Is there a complete gap above band 2 of a body-centred tetragonal lattice with space group I4₁/amd?

An atom in the infinite continuum has H = −∇² + V with

V = −10 (cos 2x sin y sin z + cos x cos 2y cos z).

The coordinates are the phases bᵢ·r of the conventional cell's reciprocal basis, so ∇² = ∂x² + ∂y² + 0.75∂z², with energies in units of ħ²b₁²/2m. Reciprocal vectors G = (h, j, l) have integer entries with h + j + l even, and |G|² = h² + j² + 0.75l². Bound Δ = min E₃(k) − max E₂(k), over the whole Brillouin zone of the primitive cell.

Bounds are rounded outwards (lower ones down, upper ones up), and squared distances are rounded up. Percentages and bounds on Δ come from the printed numbers, unless marked “before rounding” or “by slope”.

Term by term V ≥ −(10×2) = −20, and subdividing the cell proves V ≥ v = −14.2. Treated as separate oscillators (uncertified), the wells give Δ ≈ 1.9.

well at (in units of π) | per primitive cell | V | curvatures κ | quanta √(2κ) | lowest level
(0, 1/2, 3/4) | 2 | −14.1 | 10.6, 35.4, 35.4 | 4.60, 8.41, 8.41 | −3.4
(0, 0, 0) | 4 | −10.0 | 5.34, 10.0, 42.2 | 3.27, 4.47, 9.19 | −1.5

Symmetry and time reversal leave 1/16 of the zone, a polyhedron with corners Γ = (0, 0, 0), (1/2, 1/2, 0), (1/2, 1/2, 1/2), (0, 0, 1), (7/8, 0, 0), (1/8, 0, 1), (7/8, 1/8, 0) and (1/8, 1/8, 1), where |k|² ≤ 25/32. Plane waves up to a cutoff give upper bounds. On the rest H(k) ≥ d(G) = (|G| − |k|max)² − 14.2. If every d exceeds −2.5, subtracting Σ V|G⟩⟨G|V/(d + 2.5) over them (Schur) gives a lower matrix, whose levels below −2.5 are lower bounds at every k. Where a coarse search puts the edges, the two matrices give:

G² up to | waves | least d | E₂ at (7/8, 1/8, 0) | E₃ at (0, 0, 1/2)
5 | 27 | (√5.75 − 0.884)² − 14.2 ≈ −11.9 | ≤ −1.28, no lower bound | ≤ −0.93, no lower bound
8 | 63 | (√9.75 − 0.884)² − 14.2 ≈ −9.2 | ≤ −2.45, no lower bound | ≤ −2.37, no lower bound
14 | 145 | (√15.75 − 0.884)² − 14.2 ≈ −4.7 | ≤ −4.03, no lower bound | ≤ −2.57, no lower bound
23.75 | 305 | (√25.75 − 0.884)² − 14.2 ≈ 3.4 | [−4.92, −4.50] | [−2.897, −2.807]
32 | 471 | (√34 − 0.884)² − 14.2 ≈ 10.3 | [−4.668, −4.613] | [−2.838, −2.824]

With 471 waves, the symmetry points and corners show that Δ ≤ −2.81 + 4.66 = 1.85:

k | levels for V = 0 | lower bands, roughly | E₂ | E₃
Γ | 0, 7/4 (×8) | −4.6 | [−4.66, −4.61] | [−2.83, −2.81]
(1/2, 0, 1/2) | 7/16 (×2), 23/16 (×4) | −4.6 | [−4.67, −4.62] | [−2.83, −2.81]
(1/2, 1/2, 0) | 1/2 (×2), 5/4 (×4) | −4.6 | [−4.67, −4.61] | [−2.72, −2.69]
(1/2, 1/2, 1/2) | 11/16 (×4) | −4.6 | [−4.67, −4.61] | [−2.77, −2.74]
(0, 0, 1) | 3/4 (×2), 1 (×4) | −4.6 | [−4.67, −4.62] | [−2.68, −2.65]
(7/8, 0, 0) | 0.77 (×3) | −4.6 | [−4.67, −4.61] | [−2.69, −2.66]
(7/8, 1/8, 0) | 25/32 (×4) | −4.6 | [−4.67, −4.61] | [−2.69, −2.66]

In between, use that H(k) − |k|² is affine in k. Cut the domain into five cells and freeze the two lowest states of each centre. Their top Ritz value is at least E₂ and convex in k, so the corners prove E₂ ≤ −4.19:

corners | top Ritz value there
Γ, (0, 0, 1), (1/8, 0, 1), (1/8, 1/8, 1) | −4.19, −4.57, −4.57, −4.56
Γ, (1/2, 1/2, 0), (1/2, 1/2, 1/2), (7/8, 1/8, 0) | −4.30, −4.56, −4.46, −4.41
Γ, (1/2, 1/2, 1/2), (1/8, 0, 1), (1/8, 1/8, 1) | −4.26, −4.39, −4.48, −4.51
Γ, (1/2, 1/2, 1/2), (7/8, 0, 0), (1/8, 0, 1) | −4.35, −4.45, −4.24, −4.25
Γ, (1/2, 1/2, 1/2), (7/8, 0, 0), (7/8, 1/8, 0) | −4.26, −4.39, −4.48, −4.50

For E₃, cut the domain afresh, and in each cell add to the lower matrix a large multiple of the projector on the centre's two lowest states. That has rank two, so the least eigenvalue μ is still at most E₃. For any point c, μ − |k − c|² is concave in k, so its least value at the corners bounds the whole cell. With rounded entries this gives E₃ ≥ −3.08:

corners | μ there | c | squared distance to c | least difference
Γ, (0, 0, 1), (1/8, 0, 1), (1/8, 1/8, 1) | −2.85, −2.68, −2.70, −2.69 | (0.05, 0.02, 0.4) | 0.13, 0.28, 0.28, 0.29 | −2.98
Γ, (1/2, 1/2, 0), (1/2, 1/2, 1/2), (7/8, 1/8, 0) | −2.83, −2.72, −2.78, −2.69 | (0.34, 0.18, 0.15) | 0.17, 0.15, 0.22, 0.31 | −3.00
Γ, (1/2, 1/2, 1/2), (1/8, 0, 1), (1/8, 1/8, 1) | −2.84, −2.77, −2.70, −2.70 | (0.18, 0.15, 0.39) | 0.17, 0.24, 0.31, 0.29 | −3.01
Γ, (1/2, 1/2, 1/2), (7/8, 0, 0), (1/8, 0, 1) | −2.83, −2.77, −2.70, −2.74 | (0.36, 0, 0.39) | 0.25, 0.28, 0.38, 0.34 | −3.08
Γ, (1/2, 1/2, 1/2), (7/8, 0, 0), (7/8, 1/8, 0) | −2.83, −2.78, −2.69, −2.69 | (0.36, 0.16, 0.16) | 0.18, 0.23, 0.32, 0.29 | −3.01

Conversely, E₂ ≥ −4.651 at Γ and E₃ ≤ −2.824 at (0, 0, 1/2), so Δ ≤ 1.827. The slack is the distance to that, as a share of its size. Now bisect the worst cell repeatedly, each half keeping its parent's bound if that is better. Here the corner values and distances aren't rounded. For comparison, the last column uses only that √(E + 14.2) has slope at most 1 in k, with at least as many cells.

cells | max E₂ ≤ | min E₃ ≥ | Δ ≥ | slack | time | Δ ≥, by slope
5 + 5 | −4.19 | −3.08 | 1.11 | 39% | 0.99 s | −6.62
8 + 8 | −4.26 | −3.01 | 1.25 | 32% | 2.0 s | −5.84
40 + 40 | −4.50 | −2.89 | 1.61 | 12% | 12 s | −2.65
200 + 200 | −4.580 | −2.846 | 1.734 | 5.1% | 55 s | −0.76

So 1.734 ≤ Δ ≤ 1.827, and the gap is complete. Before rounding, the cutoff's uncertainty in the two levels behind the upper bound makes up 48% of this interval. The cells that could still hold the edges are too spread out to locate them. The oscillator estimate is about 1.0 to 1.1 times the gap.

The same proof at other depths gives:

V scaled by | max E₂ | min E₃ | Δ
0.25 | [0.77, 0.79] | [0.31, 0.32] | [−0.48, −0.45]
0.5 | [−0.73, −0.70] | [−0.48, −0.45] | [0.22, 0.28]
0.75 | [−2.56, −2.52] | [−1.56, −1.54] | [0.96, 1.02]
1 | [−4.651, −4.580] | [−2.846, −2.824] | [1.734, 1.827]

The gap opens between 0.25 and 0.5 times this depth.